The 6gγ level of CH⁶⁺ at R = 3 bohr

An electron in ℝ³ has H = −½Δ − 6/r_A − 1/r_B in atomic units, with A and B fixed 3 apart. In ξ = (r_A+r_B)/3 and η = (r_B−r_A)/3, 6gγ has axial angular momentum m = 4, one node in ξ and no node in η. We enclose the 6gγ eigenvalue E.

Bounds are rounded outwards (lower ones down, upper ones up). Gaps and percentages come from the printed numbers, unless stated otherwise.

At R = 0 the level is the 6g state of charge 7, at −49/72. At large R, 6gγ becomes A's n = 6 parabolic state with n₁ = 1, n₂ = 0, at −1/2.

With E = −(2/9)p², 2r_Ar_B(H−E) splits into
X = −∂(ξ²−1)∂ + 16/(ξ²−1) + p²(ξ²−1) − 21ξ on ξ > 1 and Y = −∂(1−η²)∂ + 16/(1−η²) + p²(1−η²) − 15η on |η| < 1.
Let α be X's second eigenvalue, and β Y's lowest. Both grow with p, and they cancel at the p of 6gγ. So any p and λ with α ≥ λ ≥ −β prove E ≥ −(2/9)p², and the reverse inequalities prove the reverse.

For a lower bound take p = 1.72 and λ = −20.5, and put ν = 21/2p = 525/86 and x = 3.44(ξ−1). Expand in Laguerre functions, f = x² e^(−x/2) Σ cₖLₖ⁽⁴⁾(x), whose squared norms go as the binomials C(k+4,4). X is the diagonal 6.88(k+5/2) − ν(ν−1) − 21, plus D†D with D = x d/dx + x/2 − 439/86, minus 27.52/(x+6.88). D†D is a sum of squares that link neighbouring k. The last term is −4 plus more squares, since f²x/(x+6.88) is the minimum of (f−d)² + xd²/6.88 over a second series d with coefficients dₖ. Dropping the squares that reach k ≥ 3 can only lower X + 20.5. It leaves a diagonal tail ≥ 2.17 and this form, exact in the proof and rounded here:
−18.46c₀² − 57.91c₁² − 70.53c₂² + (3.105c₀ + 5c₁)² + 5(2.105c₁ + 6c₂)² + 4(c₀ − d₀)² + 20(c₁ − d₁)² + 60(c₂ − d₂)² + 2.907(d₀ − d₁)² + 17.44(d₁ − d₂)².
Gaussian elimination, here and below on the exact form, gives the pivots 6.91 (d₀), −7.14 (c₀), 39.5 (d₁), 28.8 (c₁), 66.0 (d₂), 10.3 (c₂). Each negative one counts an eigenvalue under λ, and with one negative pivot, α ≥ −20.5.

On series Σ (2l+1)uₗPₗ⁽⁴⁾(η) of associated Legendre functions, Y − 20.5 has the form Σ C(l+4,8)[(2l+1)(l²+l−35.5)uₗ² + 15(l+5)(uₗ−uₗ₊₁)² + 2.9584(l+5)(l+6)(uₗ−uₗ₊₂)²/(2l+3)]. Dropping the squares that reach l ≥ 8 leaves a tail ≥ 36.5 and this symmetric 4×4 band matrix:
l | diagonal | to l+1 | to l+2 | pivot
4 | 19.71 | −135 | −24.21 | 19.7
5 | 1166 | −1350 | −225.3 | 241
6 | 12602 | −7425 | – | 3034
7 | 58388 | – | – | 32406
With no negative pivot, β ≥ 20.5 and E ≥ −(2/9)(1.72)² ≥ −0.658.

For an upper bound keep every square, but set the coefficients with k ≥ 3 or l ≥ 8 to zero, which can only raise α and β. At p = 1.7, λ = −20.6 and ν = 105/17, X + 20.6 gives
−19.37c₀² − 62.86c₁² − 86.58c₂² + (3.176c₀ + 5c₁)² + 5(2.176c₁ + 6c₂)² + 15(1.176c₂)² + 4(c₀ − d₀)² + 20(c₁ − d₁)² + 60(c₂ − d₂)² + 2.941(d₀ − d₁)² + 17.65(d₁ − d₂)² + 61.76d₂²,
with pivots 6.94 (d₀), −7.59 (c₀), 39.7 (d₁), 25.1 (c₁), 127 (d₂), −4.07 (c₂), so α < −20.6. Y − 20.6 gives Σ C(l+4,8)[(2l+1)(l²+l−35.6)uₗ² + 15(l+5)(uₗ−uₗ₊₁)² + 2.89(l+5)(l+6)(uₗ−uₗ₊₂)²/(2l+3)], which is about −80 at (u₄, u₅, u₆, u₇) = (50, 7, 1, 0). So β < 20.6 and E < −0.642.

Keeping N Laguerre and L Legendre terms, and tuning p, gives these bounds on E. The spreads are the distances between the two bounds on α, and on β, at the true p.
N | L | α spread | β spread | lower | upper | gap/(−E) | time
0 | 0 | – | – | −1.33 | none | – | 6 ms
3 | 2 | 0.5 | 8 | −0.807 | −0.639 | 26% | 6 ms
3 | 4 | 0.5 | 0.05 | −0.6532 | −0.6442 | 1.4% | 7 ms
4 | 4 | 0.0003 | 0.05 | −0.64928 | −0.64848 | 0.12% | 5 ms
4 | 6 | 0.0003 | 4×10⁻⁵ | −0.6485098 | −0.6485040 | 0.00089% | 7 ms
5 | 8 | 3×10⁻⁶ | 9×10⁻⁹ | −0.648506622 | −0.648506564 | 8.9×10⁻⁶% | 6 ms
The first row, with no squares, solves 14p + 10.5/p − 110.25/p² = 20. With long cuts but one whole group of squares omitted, the bound is −0.929 without 15(1−η) (43% too low), −0.813 without D†D (25% too low), −0.698 without p²(1−η²) (7.6% too low) and −0.682 without the differences of the dₖ (5.2% too low).

Uncertified, the eigenfunctions of X and Y for 6gγ have ⟨ξ⟩ = 3.277, ⟨ξ²⟩ = 13.04, ⟨η⟩ = 0.261 and ⟨η²⟩ = 0.145. So ⟨1/r_A⟩ = (2/3)(3.277 + 0.261)/(13.04 − 0.145) = 0.183, ⟨1/r_B⟩ = (2/3)(3.277 − 0.261)/(13.04 − 0.145) = 0.156. Their unrounded values give ⟨−½Δ⟩ = 0.604 and, by the virial theorem, dE/dR = 0.015.

Changing the number of η nodes from 0, cuts that reach a gap of 0.01% before rounding give:
level | ξ, η nodes | p | N | L | E
6gγ | 1, 0 | 1.7 | 4 | 5 | [−0.64854, −0.64850]
7hγ | 1, 1 | 1.5 | 5 | 6 | [−0.49237, −0.49235]
8iγ | 1, 2 | 1.3 | 6 | 7 | [−0.38174, −0.38173]
9kγ | 1, 3 | 1.2 | 7 | 8 | [−0.30268, −0.30267]
10lγ | 1, 4 | 1.1 | 8 | 8 | [−0.24535, −0.24533]